Ground-state bootstrap of two coupled Kerr oscillators with three-photon driving

Bosonic modes a and b have, with no cut-off on the number of quanta,
  H = a†²a² − 2a†a + 2b†²b² − 2b†b − (b†³ + b³) + 0.25(a†b† + ab).
Bound its lowest eigenvalue E₀ on both sides.

Bounds, including derived ones, are rounded outwards (lower ones down, upper ones up). Widths, growth factors and percentages come from the printed numbers, and keep two significant digits.

H conserves a†a − b†b modulo 3. Means are taken in a ground state, averaged over all phase rotations that fix H and complex conjugation, so they are real. The equations of motion are
  [a, H] = 2a†a² − 2a + 0.25b†
  [b, H] = 4b†b² − 3b†² + 0.25a† − 2b
Stationarity, ⟨[O, H]⟩ = 0, gives
  O = ab: 2⟨a†a²b⟩ + 4⟨b†ab²⟩ − 3⟨b†²a⟩ + 0.25⟨a†a⟩ − 4⟨ab⟩ + 0.25⟨b†b⟩ + 0.25 = 0
  O = b³: 12⟨b†b⁴⟩ − 9⟨b†²b²⟩ + 0.75⟨b†²a⟩ + 6⟨b³⟩ − 18⟨b†b⟩ − 6 = 0
No operator lowers the ground energy, so ⟨O†[H, O]⟩ ≥ 0:
  O = a: −2⟨a†²a²⟩ + 2⟨a†a⟩ − 0.25⟨ab⟩ ≥ 0
  O = a†: 2⟨a†²a²⟩ + 2⟨a†a⟩ + 0.25⟨ab⟩ − 2 ≥ 0
  O = b: −4⟨b†²b²⟩ + 3⟨b³⟩ − 0.25⟨ab⟩ + 2⟨b†b⟩ ≥ 0
  O = b†: 4⟨b†²b²⟩ − 3⟨b³⟩ + 0.25⟨ab⟩ + 6⟨b†b⟩ − 2 ≥ 0
  O = a†a: −0.25⟨ab⟩ ≥ 0
  O = a†b: 2⟨a†²b†a²b⟩ − 4⟨a†b†²ab²⟩ + 3⟨a†ab³⟩ − 0.25⟨a†a²b⟩ + 4⟨a†b†ab⟩ + 0.25⟨b†ab²⟩ − 4⟨b†²b²⟩ + 3⟨b³⟩ − 0.5⟨ab⟩ ≥ 0

For a short certificate, H equals −7.7 + Σ v†Gv, where the positive pivots of G's Gaussian elimination show that it is a sum of squares:
  v = (ab, b†b, a†a, 1), G = [0.0301, −0.145, 0, 0.3463; −0.145, 0.786, −0.0246, −1.82175; 0, −0.0246, 0.975, −1.49695; 0.3463, −1.82175, −1.49695, 6.873], pivots ≈ 0.030, 0.087, 0.97, 0.17
    v†Gv = 0.975a†²a² − 0.0191a†b†ab − 0.145(a†b†²b + b†ab²) + 0.786b†²b² − 2.0189a†a + 0.3463(a†b† + ab) − 2.8575b†b + 6.873
  v = (a², b), G = [0.025, −0.0134; −0.0134, 0.0114], pivots ≈ 0.025, 0.0042
    v†Gv = 0.025a†²a² − 0.0134(a†²b + b†a²) + 0.0114b†b
  v = (b², a†b, a, b†), G = [1.214, 0.145, 0.119, −1; 0.145, 0.0191, 0.0134, −0.119; 0.119, 0.0134, 0.0189, −0.0963; −1, −0.119, −0.0963, 0.827], pivots ≈ 1.2, 0.0018, 0.0069, 0.0026
    v†Gv = 0.0191a†b†ab + 0.145(a†b†²b + b†ab²) + 1.214b†²b² + 0.0134(a†²b + b†a²) − (b†³ + b³) + 0.0189a†a − 0.0963(a†b† + ab) + 0.8461b†b + 0.827
So E₀ ≥ −7.7. With squares only, the optimum has ⟨(a†a − 1)(a†a − 2)⟩ = −0.20, which no whole number of quanta allows. Imposing the sign of such products, near the mean numbers that diagonalization gives for the Kerr modes and their total, closes 8.1% of its distance from the best upper bound found below.

By themselves, squares O†O with O above degree 2 add nothing, since their leading terms can't cancel. They count in the rows that impose both ⟨O†O⟩ ≥ 0 and ⟨O†[H, O]⟩ ≥ 0, which do not use the products. The table has the least and greatest ⟨H⟩ that the constraints allow, for all O up to a degree, from exactly checked semidefinite duals. The width between them is relative to 1.85, the best upper bound's gain over the best coherent state, whose energy is about −3.811.

constraints | free moments | lower | upper | width | seconds
squares only | 13 | −7.39 | none | — | 0.04
squares and such products | 13 | −7.25 | none | — | 0.09
both, degree 2 | 21 | −7.39 | −1.47 | 3.2 | 0.1
both, degree 3 | 52 | −6.15 | −3.43 | 1.5 | 0.3
both, degree 4 | 93 | −5.6714 | −5.31 | 0.20 | 2
both, degree 5 | 145 | −5.66543251 | −5.66520 | 1.3×10⁻⁴ | 20

A trial state with 30 oscillator states a mode gives E₀ ≤ −5.66543249. With constraints left out at degree 4, each bound's distance from the opposite end of the best interval, [−5.66543251, −5.66543249], grows by the factor in brackets:

restriction | lower | upper
O above degree 2 only annihilates | −7.05 (×230) | −1.86 (×11)
O above degree 2 has at most one creation operator | −6.72 (×180) | −3.04 (×7.4)
no O above degree 2 mixes modes | −5.79 (×21) | −4.23 (×4.0)
⟨O†[H, O]⟩ ≥ 0 only to degree 3, stationarity kept | −5.6736 (×1.4) | −5.14 (×1.5)
⟨O†O⟩ only to degree 3 | −6.12 (×76) | −3.97 (×4.8)

With ⟨H⟩ at most the trial state's energy, the constraints bound other means, beside uncertified values.

mean of | certified at degree 4 | an optimum with squares only
a†a | [1.10, 1.84] | 1.55
b†b | [1.307, 1.380] | 2.16
a†²a² | [0.2, 1.8] | 0.90
a†b† + ab | [−1.53, −1.39] | −1.49
a†b†ab | [1.62, 2.45] | 3.40

The best coherent state, rounded to a = −1.1 and b = 1.2, gives E₀ ≤ −3.804. On the Fock states |1, 1⟩, |1, 4⟩, |1, 7⟩, |2, 2⟩, |2, 5⟩,
  H = [−4, −2√6, 0, 0.5, 0; −2√6, 14, −√210, 0, 0.25√10; 0, −√210, 68, 0, 0; 0.5, 0, 0, −2, −2√15; 0, 0.25√10, 0, −2√15, 28],
and the vector (1, 0.3, 0.06, −0.3, −0.08) gives E₀ ≤ −5.602. The ratio ⟨a†²a²⟩/⟨a†a⟩² is in [0.05, 1.5], which doesn't decide between bunching and antibunching.